H at 4 bohr from a dielectric: a lower bound from the local energy, built term by term

An electron is kept in z > 0 by a hard wall, and is at distance b from a nucleus B of charge 1, fixed on the z axis at z = 4. Its distance from B's mirror image A is a. The medium behind the wall gives each charge an image of −0.2 times that charge. E is the ground-state energy. In atomic units, without the constant Coulomb energy between A and B,
  H = −∇²/2 + V, with V = 1/(5a) − 1/b − 1/(20z).
A large variational calculation gives E ≈ −0.487163 (computed), and the continuum starts at −0.00125. The task is to prove a lower bound without a basis set.

Use the prolate spheroidal coordinates λ = (a + b)/8 and μ = (a − b)/8, and let p = λ² − μ², so that λ ≥ 1, 0 ≤ μ ≤ 1 and V = −1/(80λμ) − λ/(5p) − 3μ/(10p). The lowest state is unique and has no nodes, so it is a function of λ and μ. With Δ = ∇²,
  |∇λ|² = (λ² − 1)/(16p), |∇μ|² = (1 − μ²)/(16p), ∇λ·∇μ = 0, Δλ = λ/(8p), Δμ = −μ/(8p).

The local energy of φ = exp(−S) is
  W = Hφ/φ = V + ΔS/2 − |∇S|²/2.
For any state ψ of this form, integration by parts gives ⟨ψ|H − W|ψ⟩ = ∫|∇ψ − ψ∇φ/φ|²/2 ≥ 0, so E ≥ inf W (Barta's inequality). Here S must be finite inside the region. It may have cusps, but no kink across a surface, which would add a delta function to W. W is concave in the coefficients of S, so optimizing them is a convex problem with one constraint for each configuration, and only a few constraints are active. Adding a multiple of f to S changes W at the rate Δf/2 − ∇S·∇f. It can raise the best bound by at most its coefficient times the sum of these rates, weighted by the active constraints' Lagrange multipliers. Limits are for ε → 0⁺. Where W diverges, the constraint is that its leading coefficient is not negative, and the rates are those of that coefficient. The rates use the printed coefficients. Multipliers and optimized values are only computed. The multipliers add up to 1, apart from those where W diverges, and negligible ones are left out. “Proved” means that W ≥ the bound, with its denominators cleared, was verified rigorously for all configurations by Bernstein subdivision. Proved bounds are rounded down, and the gaps and their percentages come from the bounds and E as printed.

Start with S = αλ + βμ + γ ln(λμ), for which
  W = −γ(λ² − 1)/(32λ²p) − γ(1 − μ²)/(32μ²p) − 1/(80λμ) + (5α − 16)λ/(80p) − (5β + 24)μ/(80p) − (γ/λ + α)²(λ² − 1)/(32p) − (1 − μ²)(γ/μ + β)²/(32p).
With γ = −0.07, β = −3.92 and α = 4.08, E ≥ −0.54 is proved, which leaves a gap of 0.053 to the computed E.
At the optimum, the active constraints are:
  (1) λ = 1/ε + 1, μ = 0.31ε (far away): W → −α²/32 − 625γ²/1922 − 625γ/1922 − 5/124, multiplier 0.57
  (2) λ = 1, μ = 0.14 (between A and B, 3.4 from B): multiplier 0.43
  (3) λ = 1 + ε, μ = 1 (at B): εW → α/32 − β/32 − 1/4, multiplier 3.7
Constraint (2) lies on λ = 1, where
  W = −γ/(32μ²) − 1/(80μ) + (5α − 16)/(80(1 − μ²)) − (5β + 24)μ/(80(1 − μ²)) − (γ/μ + β)²/32.

Each new term comes from a scan of simple ones, with constants sized from the variational wave function. Every candidate in turn is added, with all the coefficients roughly optimized, and one is picked by how much of the gap it closes, with a penalty for a long Δf. The other candidates shown are sampled afterwards, favouring those that gain, but leaving out any that beat it or nearly tie. Pairs of the candidates shown are tried too, though some may be skipped. A pair is kept only if it looks clearly better than those tried that include the term picked and have no tiny coefficient. The search also tries dropping a term that it added earlier, or changing any constant in it. These tries are reported only when they are adopted.

Round 1. About 60 candidates are tried for a term δf, including these:
  f = ln(1 + λ − μ), Δf = (2(λ + μ)/(1 + λ − μ) + (μ² − λ²)/(1 + λ − μ)²)/(16p).
  f = ln(0.3 + λμ), Δf = (μ² − λ²)/(16p(0.3 + λμ)²).
  f = ln(3 + λμ), Δf = (μ² − λ²)/(16p(3 + λμ)²).
  f = ln(0.5 + λ + μ), Δf = (2(λ − μ)/(0.5 + λ + μ) + (μ² − λ²)/(0.5 + λ + μ)²)/(16p).
With all the coefficients optimized again:
  f | rates at (1), (2), (3) | weighted sum | best δ | bound
  ln(1 + λ − μ) | 0, −0.12, 0.063 | 0.18 | 0.72 | −0.504
  ln(0.3 + λμ) | −0.061, 0.47, 0 | 0.17 | 0.44 | −0.491
  ln(3 + λμ) | 0.0014, 0.085, 0 | 0.037 | 0.78 | −0.512
  ln(0.5 + λ + μ) | 0, 0.19, 0 | 0.082 | 0.14 | −0.532
Keep ln(0.3 + λμ), so that S = αλ + βμ + γ ln(λμ) + δ ln(0.3 + λμ).
With δ = 0.44, γ = −0.16, β = −4.19 and α = 3.84, E ≥ −0.4911 is proved, which leaves a gap of 0.0039.
At the optimum, the active constraints are:
  (1) λ = 1.138, μ = 0.92 (0.87 from B): multiplier 0.84
  (2) λ = 1, μ = 0.3 (between A and B, 2.8 from B): multiplier 0.14
  (3) λ = 1/ε + 1, μ = 0.4ε (far away): W → −α²/32 − 25γ²/128 − 25γδ/112 − 25δ²/392 − 25γ/128 − 25δ/392 − 1/32, multiplier 0.02

Round 2. About 55 candidates are tried for a term ηf, including these:
  f = μ²/(0.2 + μ²), Δf = 5(1 − 18μ² + 5μ⁴)/(8(1 + 5μ²)³(λ² − μ²)).
  f = μ²/λ, Δf = (1/λ − μ²/λ³ − 3μ²/λ)/(8p).
  f = μ²/(3 + λ), Δf = (2(1 − 3μ²)/(3 + λ) − 2λμ²/(3 + λ)² + 2μ²(λ² − 1)/(3 + λ)³)/(16p).
  f = 1/(1.5 + μ), Δf = (2μ/(1.5 + μ)² + 2(1 − μ²)/(1.5 + μ)³)/(16p).
  f = μ²/λ², Δf = (1/λ² − 3μ²/λ⁴ − 2μ²/λ²)/(8p).
  f = ln(0.2 + μ²), Δf = (2(1 − 3μ²)/(0.2 + μ²) + 4(μ⁴ − μ²)/(0.2 + μ²)²)/(16p).
  f = ln(1 + λ − μ).
The rates are left out, because not all their weighted sums are reliable.
With all the coefficients optimized again:
  f | best η | bound
  μ²/(0.2 + μ²) | 0.028 | −0.4905
  μ²/λ | 0.070 | −0.4901
  μ²/(3 + λ) | −0.10 | −0.4907
  1/(1.5 + μ) | −0.34 | −0.4905
  μ²/λ² | 0.027 | −0.4898
  ln(0.2 + μ²) | 0.053 | −0.4906
  ln(1 + λ − μ) | −0.16 | −0.4899
Some of their pairs, including the one that looked best, as ηf + ζg:
  f | g | best η, ζ | bound
  μ²/(0.2 + μ²) | μ²/λ | 0.063, 0.052 | −0.4892
  μ²/λ | μ²/λ² | 0.012, 0.023 | −0.4898
  μ²/(3 + λ) | μ²/λ² | 0.036, 0.028 | −0.4898
  μ²/(3 + λ) | ln(1 + λ − μ) | −0.032, −0.16 | −0.4899
Keep μ²/(0.2 + μ²) and μ²/λ, so that S = αλ + βμ + γ ln(λμ) + δ ln(0.3 + λμ) + ημ²/(0.2 + μ²) + ζμ²/λ.
With ζ = 0.05, η = 0.06, δ = 0.57, γ = −0.247, β = −4.306 and α = 3.8607, E ≥ −0.4893 is proved, which leaves a gap of 0.0021.
At the optimum, the active constraints are:
  (1) λ = 1.225, μ = 0.91 (1.3 from B): multiplier 0.72
  (2) λ = 1, μ = 0.7 (between A and B, 1.2 from B): multiplier 0.18
  (3) λ = 1, μ = 0.48 (between A and B, 2.1 from B): multiplier 0.07
  (4) λ = 1/ε + 1, μ = 0.5ε (far away): W → −α²/32 − γ²/8 − 5γδ/32 − 25δ²/512 − γ/8 − 25δ/512 − 1/40, multiplier 0.03
  (5) λ = 1 + ε, μ = 1 (at B): εW → α/32 − β/32 − 3ζ/32 − 5η/576 − 1/4, multiplier 0.97

Round 3. About 30 candidates are tried for a term κf, including these:
  f = ln(λ), Δf = (1/λ² + 1)/(16p).
  f = λ², Δf = (3λ² − 1)/(8p). It makes ε²W → −κ²/8 at λ = 1/ε + 1, μ = 1, so κ = 0.
  f = 1/(1.2 − μ), Δf = (2(1 − μ²)/(1.2 − μ)³ − 2μ/(1.2 − μ)²)/(16p).
  f = 1/(0.5 + λ + μ), Δf = −1/(2(1 + 2λ + 2μ)³(λ + μ)).
  f = ln(0.3 + λ − μ), Δf = (2(λ + μ)/(0.3 + λ − μ) + (μ² − λ²)/(0.3 + λ − μ)²)/(16p).
With all the coefficients optimized again:
  f | rates at (1), (2), (3), (4), (5) | weighted sum | best κ | bound
  ln(λ) | −0.074, 0.12, 0.081, 0, 0.031 | 0.0041 | 0.18 | −0.48869
  1/(1.2 − μ) | 0.41, 1.2, 0.57, 0, −0.78 | −0.21 | no gain (meaning under about 1% of what is left to gain)
  1/(0.5 + λ + μ) | 0.017, −0.053, −0.066, 0, 0 | −0.0019 | −0.91 | −0.48854
  ln(0.3 + λ − μ) | −0.17, −0.15, −0.20, 0, 0.21 | 0.040 | 0.019 | −0.48904
Keep 1/(0.5 + λ + μ), so that S = αλ + βμ + γ ln(λμ) + δ ln(0.3 + λμ) + ημ²/(0.2 + μ²) + ζμ²/λ + κ/(0.5 + λ + μ).
With κ = −0.9, ζ = −0.01, η = 0.09, δ = 0.57, γ = −0.48, β = −4.11 and α = 3.8886, E ≥ −0.4886 is proved, which leaves a gap of 0.0014.
At the optimum, the active constraints are:
  (1) λ = 1.283, μ = 0.89 (1.6 from B): multiplier 0.72
  (2) λ = 1, μ = 0.9 (between A and B, 0.40 from B): multiplier 0.21
  (3) λ = 1.425, μ = 0.36 (4.3 from B): multiplier 0.04
  (4) λ = 1, μ = 0.3 (between A and B, 2.8 from B): multiplier 0.03

Round 4. The term μ²/λ now adds little, as the others alone can reach −0.48858.
Drop it, so that S = αλ + βμ + γ ln(λμ) + δ ln(0.3 + λμ) + ημ²/(0.2 + μ²) + κ/(0.5 + λ + μ).
With κ = −0.6, η = 0.07, δ = 0.44, γ = −0.34, β = −4.1148 and α = 3.907, E ≥ −0.48863 is proved, which leaves a gap of 0.0015.
At the optimum, the active constraints are:
  (1) λ = 1.288, μ = 0.87 (1.7 from B): multiplier 0.751
  (2) λ = 1, μ = 0.91 (between A and B, 0.36 from B): multiplier 0.19
  (3) λ = 1, μ = 0.32 (between A and B, 2.7 from B): multiplier 0.05
  (4) λ = 1.497, μ = 0.34 (4.6 from B): multiplier 0.009

Round 5. About 30 candidates are tried for a term ζf, including these:
  f = μ²/(1 + λ), Δf = (2(1 − 3μ²)/(1 + λ) − 2λμ²/(1 + λ)² + 2μ²(λ² − 1)/(1 + λ)³)/(16p).
  f = ln(1.5 − μ), Δf = (2μ/(1.5 − μ) − (1 − μ²)/(1.5 − μ)²)/(16p).
  f = 1/λ, Δf = −1/(8λ³p).
  f = μ/λ, Δf = −(μ/λ³ + μ/λ)/(8p).
  f = 1/(1 + λ − μ), Δf = −1/(8(1 + λ − μ)³(λ − μ)).
  f = μ/λ², Δf = −3μ/(8λ⁴p).
With all the coefficients optimized again:
  f | rates at (1), (2), (3), (4) | weighted sum | best ζ | bound
  μ²/(1 + λ) | 0.029, −0.12, 0.11, 0.039 | 0.0048 | 0.057 | −0.48850
  ln(1.5 − μ) | −0.032, 0.048, −0.23, −0.093 | −0.027 | −0.028 | −0.48825
  1/λ | 0.078, −0.36, −0.070, 0.056 | −0.013 | −0.11 | −0.48762
  μ/λ | 0.073, −0.41, 0.22, 0.083 | −0.011 | −0.086 | −0.48784
  1/(1 + λ − μ) | 0.0718, −0.326, 0.0734, 0.0487 | −0.0039 | −0.015 | −0.48854
  μ/λ² | 0.12, −0.74, 0.19, 0.071 | −0.040 | −0.031 | −0.48779
Keep 1/λ, so that S = αλ + βμ + γ ln(λμ) + δ ln(0.3 + λμ) + ημ²/(0.2 + μ²) + κ/(0.5 + λ + μ) + ζ/λ.
With ζ = −0.112, κ = −1.03, η = 0.316, δ = 0.766, γ = −0.798, β = −4.047 and α = 3.9291, E ≥ −0.48764 is proved, which leaves a gap of 0.00048.

So far, S = 3.9291λ − 4.047μ − 0.798 ln(λμ) + 0.766 ln(0.3 + λμ) + 0.316μ²/(0.2 + μ²) − 1.03/(0.5 + λ + μ) − 0.112/λ
gives E ≥ −0.48764. The gap is 0.90% of the first one, and 0.098% of the binding energy. Optimized, all the terms give −0.48762, and leaving out one that was added earlier would give:
  without ln(0.3 + λμ): −0.4918
  without μ²/(0.2 + μ²): −0.48914
  without 1/(0.5 + λ + μ): −0.4902

The search went further. Those steps are left out, as each gained little or was not proved, but they did lead to a better bound. The best one proved is E ≥ −0.48751, which leaves a gap of 0.00035, and comes from
  S = 3.9297λ − 4.0508μ − 0.841 ln(λμ) + 0.813 ln(0.3 + λμ) + 0.304μ²/(0.2 + μ²) − 0.71/(0.1 + λ + μ) − 0.105/λ + 0.017λμ.